Which excitation classes a density-matrix bound needs: H₃SiAlH₂, (6e, 7o)

The model geometry is Cs, with these bond lengths in Å: Al–Si 2.46; Al–H1 1.59; Al–H2 1.59; Si–H3 1.49; Si–H4, Si–H5 1.50. Angles: H3–Si–Al 113°, H4–Si–Al 111°, H1–Al–Si 121°, H2–Al–Si 120°. Dihedrals: H4–Si–Al–H1 −121°, H3–Si–Al–H1 0°, H2–Al–Si–H3 180°. H is the Coulomb Hamiltonian of 6 electrons in the 7 natural orbitals of a ¹A′ CASSCF/def2-SVP solution, with 13 inner orbitals (11 a′, 2 a″) kept full. This finite model is defined by its integrals in double precision, and its lower bounds say nothing about the continuum.

Orbitals (Cs labels; main atomic weights; outer means beyond the valence shells):
1 (a′): σ(Al–Si, Si–H); H4/H5 1s 44%, Si 3s 34%
2 (a″): σ(Si–H4, Si–H5); H4/H5 1s 57%, Si 3p 41%
3 (a′): σ(Al–Si); Si 3p 48%, Al 3p 23%
4 (a″): σ*(Si–H4, Si–H5); Si 3p 42%, H4/H5 1s 35%, non-valence 11%
5 (a′): σ*(Si–H4, Si–H5); H4/H5 1s 42%, Si 3s 33%
6 (a′): σ*(Al–Si); Si 3p 37%, Al 3s 22%, Al 3p 19%, non-valence 13%
7 (a″): outer

The determinant Φ with occupations |2220000⟩ lies at −533.5625 hartree. E is H's lowest singlet eigenvalue, in millihartree (mEh) from there, and −E will be called the correlation energy. If operators are sorted by whether each index is filled or empty in Φ, which classes tighten the lower bound?

Energy bounds are rounded outwards (lower ones down, upper ones up). The gaps and percentages that follow come from the printed numbers.

⟨H⟩ is linear in the one- and two-electron density matrices (the moments), so its minimum under conditions that every state obeys is a lower bound, here certified in interval arithmetic. The minimizing moments are called the optimum. With annihilators a, occupations n = a†a and their total N, ⟨B†B⟩ ≥ 0 for any linear combination B of monomials aa (D), a†a† (Q) or a†a (G). For aaa (T1) or a†aa (T2), the three-electron terms cancel in ⟨B†B + BB†⟩ ≥ 0. The moments are spin-invariant, and obey the sum rules ⟨X(N − 6)⟩ = ⟨XS_z⟩ = 0 for X = 1 or a†a.

Full CI (254 ¹A′ functions) gives a state Ψ with the leading weights |2220000⟩ 0.964, |1121100⟩ 0.0049, |2202000⟩ 0.0044, |2200020⟩ 0.0042, |2020200⟩ 0.0031, |2022000⟩ 0.0027 and occupations 1.983, 1.975, 1.968, 0.027, 0.024, 0.014, 0.008. Ψ proves E ≤ −44.5167 and is numerically exact, so a lower bound's gap to that is its own slack. DQG gives E ≥ −50.46 in 0.1 s, a gap of 5.9433 mEh, or 13% of the correlation energy.

Write o for an annihilator on the filled orbitals 1, 2 and 3, and v for one on the empty 4, 5, 6 and 7. The column Φ has ⟨B†B⟩, or ⟨B†B + BB†⟩, in Φ for a monomial B on distinct spin orbitals. Moments are uncertified. Barring one class of monomials from the B of DQG gives:
class | monomials | Φ | E ≥ without it | factor on the gap
oo (D) | C(6,2) = 15 | 1 | −53.14 | ×1.45
ov (D) | 6×8 = 48 | 0 | −52.52 | ×1.35
vv (D) | C(8,2) = 28 | 0 | −53.51 | ×1.51
o†o† (Q) | C(6,2) = 15 | 0 | −52.10 | ×1.28
o†v† (Q) | 6×8 = 48 | 0 | −50.84 | ×1.06
v†v† (Q) | C(8,2) = 28 | 1 | −52.09 | ×1.27
o†o (G) | 6×6 = 36 | 0 | −60.17 | ×2.63
o†v (G) | 6×8 = 48 | 0 | −88.4 | ×7.38
v†o (G) | 8×6 = 48 | 1 | −82.9 | ×6.46
v†v (G) | 8×8 = 64 | 0 | −58.30 | ×2.32

Without vv, the optimum violates D, for example on orbitals 3 [σ(Al–Si)], 4 [σ*(Si–H4, Si–H5)] and 6 [σ*(Al–Si)]. Take B₁ = a₃↓a₃↑, B₂ = a₄↓a₄↑ and B₃ = a₆↓a₆↑.
rounded mean of | Ψ | optimum
B₁†B₁ = n₃↑n₃↓ | 0.981 | 0.979
B₂†B₂ = n₄↑n₄↓ | 0.008 | 0.012
B₃†B₃ = n₆↑n₆↓ | 0.005 | 0.004
B₁†B₂ = a†₃↑a†₃↓a₄↓a₄↑ | −0.066 | −0.064
B₁†B₃ = a†₃↑a†₃↓a₆↓a₆↑ | −0.065 | −0.075
B₂†B₃ = a†₄↑a†₄↓a₆↓a₆↑ | 0.005 | −0.004
For B = B₁ + 4B₂ + 6B₃, the last column gives ⟨B†B⟩ = 0.979 + 16×0.012 + 36×0.004 − 8×0.064 − 12×0.075 − 48×0.004 = −0.289, against 0.221 in Ψ.

Without o†o†, the optimum violates Q, for example on orbitals 2 [σ(Si–H4, Si–H5)] and 4, 5 [σ*(Si–H4, Si–H5)]. Take B₁ = a†₅↑a†₅↓, B₂ = a†₄↑a†₄↓ and B₃ = a†₂↑a†₂↓.
rounded mean of | Ψ | optimum
B₁†B₁ = (1−n₅↑)(1−n₅↓) = 1 − n₅↑ − n₅↓ + n₅↑n₅↓ | 0.9819 | 0.9813
B₂†B₂ = (1−n₄↑)(1−n₄↓) = 1 − n₄↑ − n₄↓ + n₄↑n₄↓ | 0.9812 | 0.9805
B₃†B₃ = (1−n₂↑)(1−n₂↓) = 1 − n₂↑ − n₂↓ + n₂↑n₂↓ | 0.0071 | 0.0066
B₁†B₂ = a₅↓a₅↑a†₄↑a†₄↓ = a†₄↑a†₄↓a₅↓a₅↑ | 0.0054 | 0.0062
B₁†B₃ = a₅↓a₅↑a†₂↑a†₂↓ = a†₂↑a†₂↓a₅↓a₅↑ | −0.0560 | −0.0602
B₂†B₃ = a₄↓a₄↑a†₂↑a†₂↓ = a†₂↑a†₂↓a₄↓a₄↑ | −0.0524 | −0.0720
For B = B₁ + B₂ + 12B₃, the last column gives ⟨B†B⟩ = 0.9813 + 0.9805 + 144×0.0066 + 2×0.0062 − 24×0.0602 − 24×0.0720 = −0.2482, against 0.3947 in Ψ.

Without o†v, the optimum violates G, for example on orbitals 1 [σ(Al–Si, Si–H)], 3 [σ(Al–Si)], 5 [σ*(Si–H4, Si–H5)] and 6 [σ*(Al–Si)]. Take B₁ = a†₅↓a₁↓, B₂ = a†₁↑a₅↑ and B₃ = a†₃↑a₆↑.
rounded mean of | Ψ | optimum
B₁†B₁ = n₁↓(1−n₅↓) = n₁↓ − n₁↓n₅↓ | 0.984 | 0.975
B₂†B₂ = (1−n₁↑)n₅↑ = n₅↑ − n₁↑n₅↑ | 0.005 | 0.022
B₃†B₃ = (1−n₃↑)n₆↑ = n₆↑ − n₃↑n₆↑ | 0.006 | 0.018
B₁†B₂ = a†₁↓a₅↓a†₁↑a₅↑ = a†₁↑a†₁↓a₅↓a₅↑ | −0.047 | −0.132
B₁†B₃ = a†₁↓a₅↓a†₃↑a₆↑ = a†₁↓a†₃↑a₆↑a₅↓ | −0.023 | −0.119
B₂†B₃ = a†₅↑a₁↑a†₃↑a₆↑ = −a†₃↑a†₅↑a₆↑a₁↑ | 0.003 | −0.001
For B = B₁ + 3B₂ + 3B₃, the last column gives ⟨B†B⟩ = 0.975 + 9×0.022 + 9×0.018 − 6×0.132 − 6×0.119 − 18×0.001 = −0.189, against 0.717 in Ψ.

Now add one three-index class to DQG. An eigenvalue is the least value of a condition's mean square over B with coefficients of norm 1, here at the DQG optimum (– if above −10⁻⁵).
class | monomials | Φ | eigenvalue | E ≥ | gap closed
ooo (T1) | C(6,3) = 20 | 1 | – | −50.46 | 0%
oov (T1) | C(6,2)×8 = 120 | 0 | −0.0033 | −49.53 | 16%
ovv (T1) | 6×C(8,2) = 168 | 0 | −0.0027 | −48.55 | 32%
vvv (T1) | C(8,3) = 56 | 1 | – | −50.46 | 0%
o†oo (T2) | 6×C(6,2) = 90 | 0 | −0.0011 | −50.41 | 0.8%
o†ov (T2) | 6×6×8 = 288 | 0 | −0.0030 | −49.27 | 20%
o†vv (T2) | 6×C(8,2) = 168 | 1 | – | −50.46 | 0%
v†oo (T2) | 8×C(6,2) = 120 | 1 | – | −50.46 | 0%
v†ov (T2) | 8×6×8 = 384 | 0 | −0.0035 | −48.76 | 29%
v†vv (T2) | 8×C(8,2) = 224 | 0 | −0.0023 | −50.18 | 4.7%

Within ovv, the DQG optimum violates T1, for example on orbitals 1 [σ(Al–Si, Si–H)], 2 [σ(Si–H4, Si–H5)], 4, 5 [σ*(Si–H4, Si–H5)] and 6 [σ*(Al–Si)]. Take B₁ = a₆↑a₅↑a₁↓ and B₂ = a₅↑a₄↑a₂↓ (braces are anticommutators).
rounded mean of | Ψ | DQG
{B₁†, B₁} = n₁↓n₅↑n₆↑ + (1−n₁↓)(1−n₅↑)(1−n₆↑) = 1 − n₁↓ − n₅↑ − n₆↑ + n₁↓n₅↑ + n₁↓n₆↑ + n₅↑n₆↑ | 0.0033 | 0.0017
{B₂†, B₂} = n₂↓n₄↑n₅↑ + (1−n₂↓)(1−n₄↑)(1−n₅↑) | 0.0017 | 0.0006
{B₁†, B₂} = −[n₅↑ + (1−n₅↑)]a†₁↓a†₆↑a₄↑a₂↓ = −a†₁↓a†₆↑a₄↑a₂↓ | −0.0004 | 0.0017
In the last column the cross term's size exceeds the Cauchy–Schwarz limit √(0.0017×0.0006) = 0.0010. For B = B₁ − B₂, ⟨B†B + BB†⟩ = 0.0017 + 0.0006 − 2×0.0017 = −0.0011, against 0.0058 in Ψ. Alone, this 2×2 block gains next to nothing.

Two classes in the same B also bring their cross terms. The best six of the 21 pairs within T1 or T2:
pair | their separate shares | E ≥ | gap closed
o†vv with v†ov | 0% and 29% | −46.85 | 61%
ovv with ooo | 32% and 0% | −47.27 | 54%
oov with vvv | 16% and 0% | −47.55 | 49%
oov with ovv | 16% and 32% | −47.75 | 46%
o†ov with v†vv | 20% and 4.7% | −47.78 | 45%
o†ov with v†ov | 20% and 29% | −47.92 | 43%

Across o†vv and v†ov, the DQG optimum violates T2, for example on orbitals 1 [σ(Al–Si, Si–H)], 3 [σ(Al–Si)] and 4, 5 [σ*(Si–H4, Si–H5)]. Take B₁ = a†₃↑a₅↑a₄↑, B₂ = a†₅↓a₄↑a₁↓ and B₃ = a†₄↓a₅↑a₁↓.
rounded mean of | Ψ | DQG
{B₁†, B₁} = (1−n₃↑)n₄↑n₅↑ + n₃↑(1−n₄↑)(1−n₅↑) = n₃↑ − n₃↑n₄↑ − n₃↑n₅↑ + n₄↑n₅↑ | 0.9672 | 0.9749
{B₂†, B₂} = n₁↓n₄↑(1−n₅↓) + (1−n₁↓)(1−n₄↑)n₅↓ | 0.0127 | 0.0109
{B₃†, B₃} = n₁↓(1−n₄↓)n₅↑ + (1−n₁↓)n₄↓(1−n₅↑) | 0.0068 | 0.0028
{B₁†, B₂} = [n₄↑ + (1−n₄↑)]a†₅↑a†₅↓a₃↑a₁↓ = a†₅↑a†₅↓a₃↑a₁↓ | 0.0139 | 0.0187
{B₁†, B₃} = −[n₅↑ + (1−n₅↑)]a†₄↑a†₄↓a₃↑a₁↓ = −a†₄↑a†₄↓a₃↑a₁↓ | 0.0071 | 0.0217
{B₂†, B₃} = −[n₁↓ + (1−n₁↓)]a†₄↑a†₄↓a₅↓a₅↑ = −a†₄↑a†₄↓a₅↓a₅↑ | −0.0054 | −0.0056
For B = B₁ − 10B₂ − 19B₃, the last column gives ⟨B†B + BB†⟩ = 0.9749 + 100×0.0109 + 361×0.0028 − 20×0.0187 − 38×0.0217 − 380×0.0056 = −0.2509, against 2.0922 in Ψ. Alone, this 3×3 block gains next to nothing.

Across ovv and ooo, the DQG optimum violates T1, for example on orbitals 1 [σ(Al–Si, Si–H)], 2 [σ(Si–H4, Si–H5)] and 5 [σ*(Si–H4, Si–H5)]. Take B₁ = a₂↓a₂↑a₁↑ and B₂ = a₅↓a₅↑a₁↑.
rounded mean of | Ψ | DQG
{B₁†, B₁} = n₁↑n₂↑n₂↓ + (1−n₁↑)(1−n₂↑)(1−n₂↓) = 1 − n₁↑ − n₂↑ − n₂↓ + n₁↑n₂↑ + n₁↑n₂↓ + n₂↑n₂↓ | 0.9777 | 0.9827
{B₂†, B₂} = n₁↑n₅↑n₅↓ + (1−n₁↑)(1−n₅↑)(1−n₅↓) | 0.0057 | 0.0030
{B₁†, B₂} = [n₁↑ + (1−n₁↑)]a†₂↑a†₂↓a₅↓a₅↑ = a†₂↑a†₂↓a₅↓a₅↑ | −0.0560 | −0.0614
In the last column the cross term's size exceeds the Cauchy–Schwarz limit √(0.9827×0.0030) = 0.0543. For B = B₁ + 13B₂, ⟨B†B + BB†⟩ = 0.9827 + 169×0.0030 − 26×0.0614 = −0.1067, against 0.4850 in Ψ. Alone, this 2×2 block gains next to nothing.

From the best pair, classes are added according to the eigenvalue that they expose at the last optimum.
added | eigenvalue | spin-adapted operators | E ≥ | gap over −E | DQG gap closed | seconds
o†vv, v†ov | −0.0069 | 210 | −46.85 | 5.2% | 61% | 0.2
o†oo | −0.0032 | 246 | −45.872 | 3.0% | 77% | 0.3
o†ov | −0.0012 | 354 | −45.136 | 1.4% | 90% | 0.7
v†vv | −0.00028 | 442 | −44.790 | 0.61% | 95% | 1.1
v†oo | −0.00011 | 490 | −44.5782 | 0.14% | 99% | 1.4
ooo, oov, ovv, vvv | not calculated | 637 | −44.5756 | 0.13% | 99.0% | 2.0

With 33% of the operators, o†vv and v†ov bring 61% of what all of T1 and T2 bring.